7 to 80 fermions held together by gravity

N identical fermions move in the three-dimensional continuum at zero total momentum, with H = Σpᵢ²/2m + Σv(rᵢⱼ) over all pairs and v(r) = −1/r. Units are ħ = m = 1. They have four spin states. Bound the bottom E of the spectrum when these hold 2 + 2 + 2 + 1, 5 + 5 + 5 + 4, 9 + 9 + 9 + 9 or 20 + 20 + 20 + 20 particles.

Bounds are rounded outwards (lower ones down, upper ones up), with each boson energy in the summary rounded up. Gaps come from the printed numbers.

Pairs. At zero total momentum H is the sum over pairs of ap² + v with a = 2/N (Hall–Post), so an even pair is above that operator's lowest even level, and an odd pair above its lowest odd one (0 if there is none). Even pairs outnumber odd ones by at most Σ(column − row) over the Young diagram whose columns are the spin populations.
Stars. H is also half the sum, over each choice of a central particle, of the others moving independently around it in ap² + v with a = 1/(N − 1) (Lévy-Leblond). They must fill its levels by Pauli's rule. Let Fₙ be the sum of the lowest n states; labels such as 1p count the levels within a partial wave. A spin state with n particles then contributes [(N − n)Fₙ + nFₙ₋₁]/2.
Upper bounds come from determinants of oscillator orbitals, the lowest being exp(−r²/2s), filled in the order x, y, z, xx, xy, xz, yy, …. With Q quanta, their internal kinetic energy is (Q + (3/2)(N − 1))/2s, and their potential energy is a sum of Talmi integrals Iₖ, the means of v in the densities r²ᵏ exp(−r²/2s). As v is concave in r², any tangent α + λr² lies above it, and that solvable problem bounds E from the same side (envelope theory).

N = 2 + 2 + 2 + 1. At a = 2/7 the even and odd levels are −7/8 and −7/32. The diagram gives 6, so on average at least 7.5 of the 21 pairs are odd, and E ≥ 13.5 × (−7/8) + 7.5 × (−7/32) ≥ −13.46. At a = 1/6 the lowest states are at or above −3/2 (1s) and −3/8 (2s), so E ≥ 7.5 F₂ + 6 F₁ = 7.5 × (−15/8) + 6 × (−3/2) ≥ −23.07. The determinant has Q = 3 and ⟨H⟩ = 6/s + (51/4)I₀ + 6I₁ + (9/4)I₂. At s = 0.702, I₀, I₁, … ≈ −0.9523, −0.6349, −0.5079, so ⟨H⟩ ≈ 8.55 − 17.09 and E ≤ −8.54. The tangent at r = 2.29 has α ≈ −0.6550 and λ ≈ 0.04164, so E ≤ 21α + 12√(14λ) ≤ −4.59.

N = 5 + 5 + 5 + 4. At a = 2/19 the even and odd levels are −19/8 and −19/32. The diagram gives −9, so at least 90 of the 171 pairs are odd, and E ≥ 81 × (−19/8) + 90 × (−19/32) ≥ −245.9. At a = 1/18 the lowest states are at or above −9/2 (1s) and −9/8 (2s, 1p ×3), so E ≥ 21 F₅ + 15 F₄ + 2 F₃ = 21 × (−9) + 15 × (−63/8) + 2 × (−27/4) ≥ −320.7. The determinant has Q = 18 and ⟨H⟩ = 22.5/s + (3783/64)I₀ + (591/8)I₁ + (699/32)I₂ + (45/4)I₃ + (315/64)I₄. At s = 0.197, I₀, I₁, … ≈ −1.7977, −1.1984, −0.95875, −0.82179, −0.73048, so ⟨H⟩ ≈ 114.21 − 228.58 and E ≤ −114.3. The tangent at r = 1.32 has α ≈ −1.136 and λ ≈ 0.2174, so E ≤ 171α + 45√(38λ) ≤ −64.9.

N = 9 + 9 + 9 + 9. At a = 1/18 the even and odd levels are −9/2 and −9/8. The diagram gives −90, so at least 360 of the 630 pairs are odd, and E ≥ 270 × (−9/2) + 360 × (−9/8) ≥ −1620. At a = 1/35 the lowest states are at or above −35/4 (1s), −35/16 (2s, 1p ×3) and −35/36 (3s, 2p ×3), so E ≥ 54 F₉ + 18 F₈ = 54 × (−385/18) + 18 × (−245/12) ≥ −1523. The determinant has Q = 52 and ⟨H⟩ = 52.25/s + (309/2)I₀ + 251I₁ + (103/2)I₂ + 110I₃ + 63I₄. At s = 0.0949, I₀, I₁, … ≈ −2.590, −1.727, −1.381, −1.184, −1.052, so ⟨H⟩ ≈ 551 − 1101 and E ≤ −550. The tangent at r = 0.99 has α ≈ −1.5152 and λ ≈ 0.51531, so E ≤ 630α + 104.5√(72λ) ≤ −318.

N = 20 + 20 + 20 + 20. At a = 1/40 the even and odd levels are −10 and −5/2. The diagram gives −640, so at least 1900 of the 3160 pairs are odd, and E ≥ 1260 × (−10) + 1900 × (−5/2) ≥ −17350. At a = 1/79 the lowest states are at or above −79/4 (1s), −79/16 (2s, 1p ×3), −79/36 (3s, 2p ×3, 1d ×5) and −79/64 (4s, 3p ×3, 2d ×5), so E ≥ 120 F₂₀ + 40 F₁₉ = 120 × (−2133/32) + 40 × (−4187/64) ≥ −10616. The determinant has Q = 180 and ⟨H⟩ ≈ 149.25/s − 1511.9/√s. At s = 0.039, ⟨H⟩ ≈ 3826.9 − 7655.8 and E ≤ −3828. The tangent at r = 0.714 has α ≈ −2.101 and λ ≈ 1.374, so E ≤ 3160α + 298.5√(160λ) ≤ −2213.

Summary. The first bound puts every pair in the even level. The gap is between the best lower bound and the upper one, relative to the size of the lower bound.
N | no Pauli rule | parity | stars | upper bound | gap
2 + 2 + 2 + 1 | −18.38 | −13.46 | −23.07 | −8.54 | 37% (parity)
5 + 5 + 5 + 4 | −406.2 | −245.9 | −320.7 | −114.3 | 54% (parity)
9 + 9 + 9 + 9 | −2835 | −1620 | −1523 | −550 | 64% (stars)
20 + 20 + 20 + 20 | −31600 | −17350 | −10616 | −3828 | 64% (stars)
Subtracting the energy of a Gaussian state of as many bosons proves that antisymmetry costs at least −13.46 + 15.59 = 2.13 for N = 7, −245.9 + 344.7 = 98.8 for N = 19, −1523 + 2406 = 883 for N = 36 and −10616 + 26822 = 16206 for N = 80.